Rotating before bounding: an Ising–XXZ model on a graph of five sites and five bonds

Each site has a spin ½ with Pauli matrices X, Y, Z, and a string is a product of these. Enclose the lowest eigenvalue E₀ of
  (a) H = 2Z₁Z₂ + 2Z₁Z₃ + 2Z₂Z₄ + 2Z₃Z₄ + 2Z₄Z₅ + X₂X₄ + Y₂Y₄ + X₁X₃ + Y₁Y₃
  (b) H = 4Z₁Z₂ + 4Z₁Z₃ + 3Z₂Z₄ + 3Z₃Z₄ + 3Z₄Z₅ + 2X₄X₅ + 2Y₄Y₅ + 2X₁X₂ + 2Y₁Y₂
  (c) H = −2Z₁Z₂ − 2Z₁Z₃ − 2Z₂Z₄ − 2Z₃Z₄ − 2Z₄Z₅ + X₁X₂ + Y₁Y₂ + X₄X₅ + Y₄Y₅

Bounds, including intermediate ones, are rounded outwards (lower ones down, upper ones up). Percentages come from the rounded numbers as printed.

(a) A sum Σ aP of mutually anticommuting strings squares to Σ a², so it is at least −√(Σ a²). Splitting the terms into such groups,
  2Z₁Z₂ + X₁X₃ ≥ −√(4 + 1) = −√5
  X₂X₄ + 2Z₃Z₄ ≥ −√(1 + 4) = −√5
  Y₂Y₄ + 2Z₄Z₅ ≥ −√(1 + 4) = −√5
  2Z₁Z₃ + Y₁Y₃ + 2Z₂Z₄ ≥ −5 (term by term)
and E₀ ≥ −5 − 3√5 ≥ −11.7083.

A unitary U = exp(iθG/2) keeps the spectrum but changes this bound, so G and θ can be chosen to improve it. A string P that anticommutes with G becomes U†PU = cP + i·sPG, where c = cos θ and s = sin θ. G = Y₂X₄Z₅ with c = 0.96, s = 0.28 sends
  2Z₁Z₂ → 1.92Z₁Z₂ + 0.56Z₁X₂X₄Z₅, 2Z₃Z₄ → 1.92Z₃Z₄ − 0.56Y₂Z₃Y₄Z₅, 2Z₄Z₅ → 1.92Z₄Z₅ − 0.56Y₂Y₄, X₂X₄ → 0.96X₂X₄ − 0.28Z₂Z₅, Y₂Y₄ → 0.96Y₂Y₄ + 0.28Z₄Z₅
and gives H′ = 1.92Z₁Z₂ + 0.56Z₁X₂X₄Z₅ + 2Z₁Z₃ + 2Z₂Z₄ + 1.92Z₃Z₄ − 0.56Y₂Z₃Y₄Z₅ + 2.2Z₄Z₅ + 0.4Y₂Y₄ + 0.96X₂X₄ − 0.28Z₂Z₅ + X₁X₃ + Y₁Y₃.

Grouping again,
  1.92Z₁Z₂ + X₁X₃ + 0.56Z₁X₂X₄Z₅ ≥ −2.237
  2Z₁Z₃ ≥ −2
  Y₁Y₃ + 1.92Z₃Z₄ − 0.56Y₂Z₃Y₄Z₅ ≥ −2.237
  0.96X₂X₄ + 2.2Z₄Z₅ ≥ −2.401
  2Z₂Z₄ ≥ −2
  0.4Y₂Y₄ − 0.28Z₂Z₅ ≥ −0.489
so E₀ ≥ −11.364.

For an upper bound, use the original H and take these blocks side by side (unnormalized, with Z = 1 on ↑):
  4|↑↓⟩ − |↓↑⟩ on sites 1 and 3, with ⟨Z₁⟩ = 15/17, ⟨Z₃⟩ = −15/17, ⟨X₁X₃⟩ = ⟨Y₁Y₃⟩ = −8/17, ⟨Z₁Z₃⟩ = −1
  |↑↓↓⟩ − 6|↓↑↓⟩ on sites 2, 4 and 5, with ⟨Z₂⟩ = ⟨Z₄Z₅⟩ = −35/37, ⟨Z₄⟩ = 35/37, ⟨X₂X₄⟩ = ⟨Y₂Y₄⟩ = −12/37, ⟨Z₂Z₄⟩ = −1
A term's mean is the product of its parts' means in the blocks. This gives ⟨H⟩ = 2·(15/17)·(−35/37) + 2·(−1) + 2·(−1) + 2·(−15/17)·(35/37) + 2·(−35/37) − 12/37 − 12/37 − 8/17 − 8/17 = −6806/629 ≤ −10.8203.

Hence −11.364 ≤ E₀ ≤ −10.8203, a gap of 5.0% of the trial energy's depth below the spectrum's mean (at 0). Numerically (uncertified) E₀ ≈ −10.8990, so the lower bound has 86% of the slack.

(b) Grouping the terms,
  2Y₁Y₂ + 4Z₁Z₃ ≥ −√(4 + 16) = −2√5
  3Z₂Z₄ + 2X₄X₅ ≥ −√(9 + 4) = −√13
  3Z₃Z₄ + 2Y₄Y₅ ≥ −√(9 + 4) = −√13
  2X₁X₂ + 4Z₁Z₂ + 3Z₄Z₅ ≥ −9 (term by term)
and E₀ ≥ −9 − 2√5 − 2√13 ≥ −20.6833.

G = Y₁X₂Z₃ with c = 0.96, s = −0.28 sends
  4Z₁Z₃ → 3.84Z₁Z₃ − 1.12X₁X₂, 3Z₂Z₄ → 2.88Z₂Z₄ + 0.84Y₁Y₂Z₃Z₄, 2X₁X₂ → 1.92X₁X₂ + 0.56Z₁Z₃, 2Y₁Y₂ → 1.92Y₁Y₂ − 0.56Z₂Z₃
and gives H′ = 4Z₁Z₂ + 4.4Z₁Z₃ + 0.8X₁X₂ + 2.88Z₂Z₄ + 0.84Y₁Y₂Z₃Z₄ + 3Z₃Z₄ + 3Z₄Z₅ + 2X₄X₅ + 2Y₄Y₅ + 1.92Y₁Y₂ − 0.56Z₂Z₃.

Grouping again,
  0.8X₁X₂ − 0.56Z₂Z₃ ≥ −0.977
  4Z₁Z₂ ≥ −4
  1.92Y₁Y₂ + 4.4Z₁Z₃ ≥ −4.801
  2.88Z₂Z₄ + 0.84Y₁Y₂Z₃Z₄ + 2X₄X₅ ≥ −3.606
  3Z₃Z₄ + 2Y₄Y₅ ≥ −3.606
  3Z₄Z₅ ≥ −3
so E₀ ≥ −19.99.

For an upper bound, use the original H and take these blocks side by side:
  4|↑↓⟩ − |↓↑⟩ on sites 1 and 2, with ⟨Z₁⟩ = 15/17, ⟨Z₂⟩ = −15/17, ⟨X₁X₂⟩ = ⟨Y₁Y₂⟩ = −8/17, ⟨Z₁Z₂⟩ = −1
  3|↓↑↓⟩ − |↓↓↑⟩ on sites 3, 4 and 5, with ⟨Z₃⟩ = ⟨Z₄Z₅⟩ = −1, ⟨Z₄⟩ = 4/5, ⟨Z₃Z₄⟩ = −4/5, ⟨X₄X₅⟩ = ⟨Y₄Y₅⟩ = −3/5
This gives ⟨H⟩ = 4·(−1) + 4·(15/17)·(−1) + 3·(−15/17)·(4/5) + 3·(−4/5) + 3·(−1) + 2·(−3/5) + 2·(−3/5) + 2·(−8/17) + 2·(−8/17) = −1643/85 ≤ −19.3294.

Hence −19.99 ≤ E₀ ≤ −19.3294, a gap of 3.4% of the trial energy's depth below the spectrum's mean (at 0). Numerically E₀ ≈ −19.3925, so the lower bound has 90% of the slack.

(c) Grouping the terms,
  Y₁Y₂ − 2Z₁Z₃ ≥ −√(1 + 4) = −√5
  −2Z₂Z₄ + X₄X₅ ≥ −√(4 + 1) = −√5
  −2Z₃Z₄ + Y₄Y₅ ≥ −√(4 + 1) = −√5
  X₁X₂ − 2Z₁Z₂ − 2Z₄Z₅ ≥ −5 (term by term)
and E₀ ≥ −5 − 3√5 ≥ −11.7083.

G = Y₁X₂Z₃ with c = 0.96, s = 0.28 sends
  −2Z₁Z₃ → −1.92Z₁Z₃ − 0.56X₁X₂, −2Z₂Z₄ → −1.92Z₂Z₄ + 0.56Y₁Y₂Z₃Z₄, X₁X₂ → 0.96X₁X₂ − 0.28Z₁Z₃, Y₁Y₂ → 0.96Y₁Y₂ + 0.28Z₂Z₃
and gives H′ = −2Z₁Z₂ − 2.2Z₁Z₃ + 0.4X₁X₂ − 1.92Z₂Z₄ + 0.56Y₁Y₂Z₃Z₄ − 2Z₃Z₄ − 2Z₄Z₅ + 0.96Y₁Y₂ + 0.28Z₂Z₃ + X₄X₅ + Y₄Y₅.

Grouping again,
  0.4X₁X₂ + 0.28Z₂Z₃ ≥ −0.489
  −2Z₁Z₂ ≥ −2
  0.96Y₁Y₂ − 2.2Z₁Z₃ ≥ −2.401
  −1.92Z₂Z₄ + 0.56Y₁Y₂Z₃Z₄ + X₄X₅ ≥ −2.237
  −2Z₃Z₄ + Y₄Y₅ ≥ −2.237
  −2Z₄Z₅ ≥ −2
so E₀ ≥ −11.364.

For an upper bound, use the rotated H and take the uniform mixture with Z₁Z₂ = Z₁Z₃ = Z₃Z₄ = Z₄Z₅ = 1. Only products of the fixed strings have nonzero means, so ⟨X₁X₂⟩ = ⟨Y₁Y₂Z₃Z₄⟩ = ⟨Y₁Y₂⟩ = ⟨X₄X₅⟩ = ⟨Y₄Y₅⟩ = 0, ⟨Z₂Z₄⟩ = ⟨Z₂Z₃⟩ = 1. This gives ⟨H′⟩ = −2 − 2.2 − 1.92 − 2 − 2 + 0.28 = −9.84.

Hence −11.364 ≤ E₀ ≤ −9.84, a gap of 15% of the trial energy's depth below the spectrum's mean (at 0). Numerically E₀ ≈ −10.0000, so the lower bound has 90% of the slack.